CH⁶⁺ at a bond length of 0.25, 2pσ state: a lower bound for an excited state, by cutting at its nodes

An electron moves around two fixed nuclei on the z axis: A, of charge 6, at z = −0.125, and B, of charge 1, at z = 0.125. Its distances are a from A and b from B. In atomic units, without the constant Coulomb energy between A and B,
  H = −∇²/2 + V, with V = −6/a − 1/b.
Use the prolate spheroidal coordinates λ = 4(a + b) and μ = 4(a − b), and let p = λ² − μ², so that λ ≥ 1, −1 ≤ μ ≤ 1 and V = 40μ/p − 56λ/p. The eigenfunctions with angular momentum 0 about the axis can be taken to be a function of λ times a function of μ. E is the energy of the one with no nodes in λ and one node in μ, named here by its united-atom limit. Numerically, E ≈ −6.37210 (computed). The task is to prove E ≥ −6.376 without a basis set.

On functions of λ and μ, 0.03125p(H + 6.376) acts as the sum of
  L = −(λ² − 1)∂²/∂λ² − 2λ∂/∂λ + 0.19925λ² − 1.75λ and
  M = −(1 − μ²)∂²/∂μ² + 2μ∂/∂μ + 1.25μ − 0.19925μ².
Let F be L's eigenvalue with no nodes, and G be M's with one node. If −6.376 is replaced by a higher energy, F + G falls, because p > 0, and it vanishes at E. So the claim is that F + G ≥ 0. Numerically F ≈ −2.02438 and G ≈ 2.02600, so the two lower bounds can afford to lose 0.00162 between them.

To bound an eigenvalue with n nodes, cut the range at any n points. Vanishing there is n conditions, so by the min–max principle the eigenvalue is at least the lowest of the pieces' own lowest eigenvalues, for functions that vanish at the cuts. Nothing is lost if the cuts are at the true nodes. By Barta's inequality, a piece's lowest eigenvalue is at least the infimum of w = Lφ/φ, or Mφ/φ, for any smooth φ that is positive inside it. Take φ to be exp(−S) times a factor that vanishes at the cuts, with separate coefficients in S on each piece. Each round works on one variable, and first tries moving its cuts, if any are free to move. If there are none, or that wins back too little of the loss, it adds a term instead. The terms to try are drawn at random from a short list, with some constants sized from the computed mean of λ. They are judged by the total over the pieces, since moving the cuts can share out a gain. Optimized values are only computed. The losses come from the printed numbers, as does the final percentage, which is rounded up.

λ needs no cut.
On λ ≥ 1, with φ = exp(−αλ),
  w = −α²(λ² − 1) + (2α − 1.75)λ + 0.19925λ².
The best choice is α ≈ 0.236, for which inf w ≈ −2.79.

First cut μ at the node of the united atom's spherical harmonic, μ = 0.
On −1 ≤ μ ≤ 0, with φ = −μ exp(−αμ),
  w = 2α(1 − μ²)/μ + 2 − α²(1 − μ²) + (1.25 − 2α)μ − 0.19925μ².
The best choice is α ≈ 0.000, for which inf w ≈ 0.55.
On 0 ≤ μ ≤ 1, with φ = μ exp(−αμ),
  w = 2α(1 − μ²)/μ + 2 − α²(1 − μ²) + (1.25 − 2α)μ − 0.19925μ².
The best choice is α ≈ 0.122, for which inf w ≈ 2.78.

Round 1. The bounds lose 0.77 on F and 1.5 on G, so work on G. The lowest piece is −1 ≤ μ ≤ 0. A piece's level rises as it shrinks, so adjust the cut numerically, towards equal bounds. Rounded, the new cut is at μ = −0.287, and inf w on the pieces is 1.981 and 1.979.

Round 2. The bounds lose 0.77 on F and 0.047 on G, so work on F. The best S is about 0.24λ, for which w is −1.26, −2.34, −2.64, 6.32 and 65.25 at λ = 1.2, 2.7, 5.5, 12.5 and 26.4. Try another term in S:
  term | inf w
  ln(λ) | −2.135
  1/(5 + λ) | −2.150
  λ³ | not tried, as it would send w to −∞ for large λ
Keep ln(λ), so that S = αλ + β ln(λ).

Round 3. The bounds lose 0.11 on F and 0.047 on G, so work on F. The best S is about 0.398λ − 0.69 ln(λ), for which w is −2.04, −2.04, −2.11, 0.27 and 16.75 at λ = 1.2, 2.7, 5.5, 12.5 and 26.4. Try another term in S:
  term | inf w
  1/λ | −2.0296
  ln(1 + λ) | −2.0401
  ln(5 + λ) | −2.0839
Keep 1/λ, so that S = αλ + β ln(λ) + γ/λ.

Round 4. The bounds lose 0.0052 on F and 0.047 on G, so work on G. An attempt to move the cut gains little. The piece whose bound is furthest below its own computed level is −0.287 ≤ μ ≤ 1, where the best S is about 0.3128μ, for which w is 2.079, 2.081, 2.065, 2.045 and 1.999 at μ = −0.2, 0.1, 0.4, 0.6 and 0.9. Try another term in S:
  term | inf w on each piece
  ln(1 + μ²) | 2.0045, 2.0198
  1/(2 + μ) | 2.0057, 2.0266
  ln(2 − μ) | 2.0099, 2.0268
Keep ln(2 − μ), which has the highest total, so that S = αμ + β ln(2 − μ).

Round 5. The bounds lose 0.0052 on F and 0.016 on G, so work on G. The lowest piece is −1 ≤ μ ≤ −0.287. A piece's level rises as it shrinks, so adjust the cut numerically, towards equal bounds. Rounded, the new cut is at μ = −0.289, and inf w on the pieces is 2.0207 and 2.0214.

Round 6. The bounds lose 0.0052 on F and 0.0053 on G, so work on G. An attempt to move the cut gains little. The piece whose bound is furthest below its own computed level is −0.289 ≤ μ ≤ 1, where the best S is about 0.34112μ + 0.059 ln(2 − μ), for which w is 2.0473, 2.0420, 2.0306, 2.0233 and 2.0269 at μ = −0.2, 0.1, 0.4, 0.6 and 0.9. Try another term in S:
  term | inf w on each piece
  1/(2 + μ) | 2.0210, 2.0271
  1/(2 − μ) | 2.0211, 2.0267
  μ⁴ | 2.0211, 2.0274
  ln(1 + μ²) | 2.0211, 2.0272
Keep μ⁴, which has the highest total, so that S = αμ + β ln(2 − μ) + γμ⁴.

Round 7. The bounds lose 0.0052 on F and 0.0049 on G, so work on F. The best S is about 0.442884λ − 0.9275 ln(λ) − 0.276/λ, for which w is −2.0107, −2.0260, −2.0296, −1.9087 and −0.8113 at λ = 1.2, 2.7, 5.5, 12.5 and 26.4. Try another term in S:
  term | inf w
  ln(5 + λ) | −2.02748
  λ² | not tried, as it would send w to −∞ for large λ
  1/(5 + λ) | −2.02500
  1/(1 + λ) | −2.02634
Keep 1/(5 + λ), so that S = αλ + β ln(λ) + γ/λ + δ/(5 + λ).

Round 8. The bounds lose 0.00062 on F and 0.0049 on G, so work on G. The lowest piece is −1 ≤ μ ≤ −0.289. A piece's level rises as it shrinks, so adjust the cut numerically, towards equal bounds. Rounded, the new cut is at μ = −0.28982, and inf w on the pieces is 2.02552 and 2.02549.

The bounds are now about −2.02500 and 2.02549, whose sum is safely positive. So it is enough to prove F ≥ −2.0252 and G ≥ 2.0252. On each piece, try subsets of the terms, and keep the fewest that leave room for rounding. Round their coefficients one at a time, optimizing the rest again. With these rounded coefficients, each piece's inequality is one for a polynomial on an interval, and is proved by Bernstein subdivision:
  λ ≥ 1: φ = exp(−S) with S = 0.43989λ − 0.7863 ln(λ) − 0.172/λ + 2.1/(5 + λ) gives w ≥ −2.0252
  −1 ≤ μ ≤ −0.28982: φ = (−0.28982 − μ) exp(−S) with S = 0.3657μ + 0.114 ln(2 − μ) − 0.0004μ⁴ gives w ≥ 2.0252
  −0.28982 ≤ μ ≤ 1: φ = (0.28982 + μ) exp(−S) with S = 0.3522μ + 0.081 ln(2 − μ) + 0.004μ⁴ gives w ≥ 2.0252
Hence F + G ≥ 0, and E ≥ −6.376, which is within 0.062% of the computed E.